Anisotropic Rabi model with a Kerr term: lowest level of a sector

A doublet (σz = ±1, σ₊ = σ₋† = |↑⟩⟨↓|) couples to an untruncated oscillator a. In units of a's quantum,
H = a†a + 2.5σz + 0.2a†²a² + 0.8(aσ₊ + a†σ₋) + 0.6(a†σ₊ + aσ₋).
Enclose the lowest energy E among the states that H connects to |0,↓⟩ (no quanta).

Bounds are rounded outwards (lower ones down, upper ones up). Gaps, misses and percentage errors come from the printed numbers.

aσ₊ annihilates |0,↓⟩, and a†σ₊ and a†σ₋ alternately generate |0,↓⟩, |1,↑⟩, |2,↓⟩, |3,↑⟩, |4,↓⟩, …. In this chain d(n) = ⟨n|H|n⟩ and β(n) = ⟨n−1|H|n⟩², counting sites from 0.
|2j,↓⟩: d(2j) = 2j − 2.5 + 0.2(2j)(2j−1) = 0.8j² + 1.6j − 2.5, β(2j) = 0.64(2j).
|2j+1,↑⟩: d(2j+1) = (2j+1) + 2.5 + 0.2(2j+1)(2j) = 0.8j² + 2.4j + 3.5, β(2j+1) = 0.36(2j+1).
Thus d = −2.5, 3.5, −0.1, 6.7, 3.9, 11.5, 9.5, 17.9, … and β = 0, 0.36, 1.28, 1.08, 2.56, 1.8, 3.84, 2.52, ….

For any weight q > 0, a link can lower the energy by at most qψ(n)² + (β/q)ψ(n−1)², by a completed square. So H ≥ diag R, with R(n) = d(n) − q(n) − β(n+1)/q(n+1) and q(0) = 0. The weights q(2j) = 2j and q(2j+1) = 2.5(2j+1) give
R(2j) = 0.8j² + 1.6j − 2.5 − 2j − 0.144 = 0.8j² − 0.4j − 2.644,
R(2j+1) = 0.8j² + 2.4j + 3.5 − 2.5(2j+1) − 0.64 = 0.8j² − 2.6j + 0.36.
So R = −2.644, 0.36, −2.244, −1.44, −0.244, … and E ≥ R(0) = −2.644.

Now keep sites 0 to 3 exact. For the tail, q(2j) = 2j and q(2j+1) = 2j+1 give
R(2j) = 0.8j² + 1.6j − 2.5 − 2j − 0.36 = 0.8j² − 0.4j − 2.86,
R(2j+1) = 0.8j² + 2.4j + 3.5 − (2j+1) − 0.64 = 0.8j² + 0.4j + 1.86.
Beyond site 3, R(n) ≥ R(4) = −0.46 ≥ x = −2.5654, so there the pivots of H − x, eliminated inwards by p(n) = d(n) − x − β(n+1)/p(n+1), are at least q(n). From q(4) = 4, rounding down:
p(3): 9.2654 − 2.56/4 → 8.6254
p(2): 2.4654 − 1.08/8.6254 → 2.3401
p(1): 6.0654 − 1.28/2.3401 → 5.5184
p(0): 0.0654 − 0.36/5.5184 → 0.0001
All are positive, so E ≥ −2.5654. The state ψ = (200, −22, 10, −1) has Σψ² = 40585 and Σdψ² = −100000 + 1694 − 10 + 6.7 = −98309.3, and the links subtract 2(4400√0.36 + 220√1.28 + 10√1.08) ≥ 5798.5, so ⟨H⟩ ≤ (−98309.3 − 5798.5)/40585 ≤ −2.5651.

The coupling lowers the level by S = d(0) − E ≈ 0.0652. Each row is a separate certificate, whose pivots keep more digits than the worked ones.
last site kept | lower (pivots) | upper (chain cut there) | gap/S | time
1 | −2.5664 | −2.5594 | 0.11 | 3 ms
2 | −2.5660 | −2.5649 | 0.017 | 3 ms
3 | −2.565239 | −2.565214 | 3.8e-4 | 2 ms
4 | −2.56522976 | −2.56522887 | 1.4e-5 | 4 ms
5 | −2.565229191 | −2.565229175 | 2.5e-7 | 3 ms

The bound −2.644 misses by 121% of S, of which 46% is ⟨R⟩ − R(0) and 54% the dropped squares. Uncertified, ⟨a†a⟩ ≈ 0.0172 and ⟨σz⟩ ≈ −0.977.

Second-order perturbation theory about site 0 gives −2.5 − 0.36/6 ≈ −2.560000, which is too high by 8.0% of S. Fourth order adds (0.36/6²)(0.36/6 − 1.28/2.4) ≈ −0.004733, and the sum, −2.564733, is too high by 0.76% of S. Without the odd links (rotating-wave approximation) the lowest level is the unpaired |0,↓⟩, at −2.5, which is too high by 100% of S.

With the couplings scaled by λ, new round weights, and the miss and S taken from each row's upper bound:
λ | bound from the least R | E | its miss/S
0.25 | −2.50900 | [−2.50377, −2.50376] | 139%
0.5 | −2.5360 | [−2.5154, −2.5153] | 135%
1.5 | −2.824 | [−2.666, −2.665] | 96%
2 | −3.100 | [−2.857, −2.856] | 69%
3 | −4.120 | [−3.839, −3.838] | 21%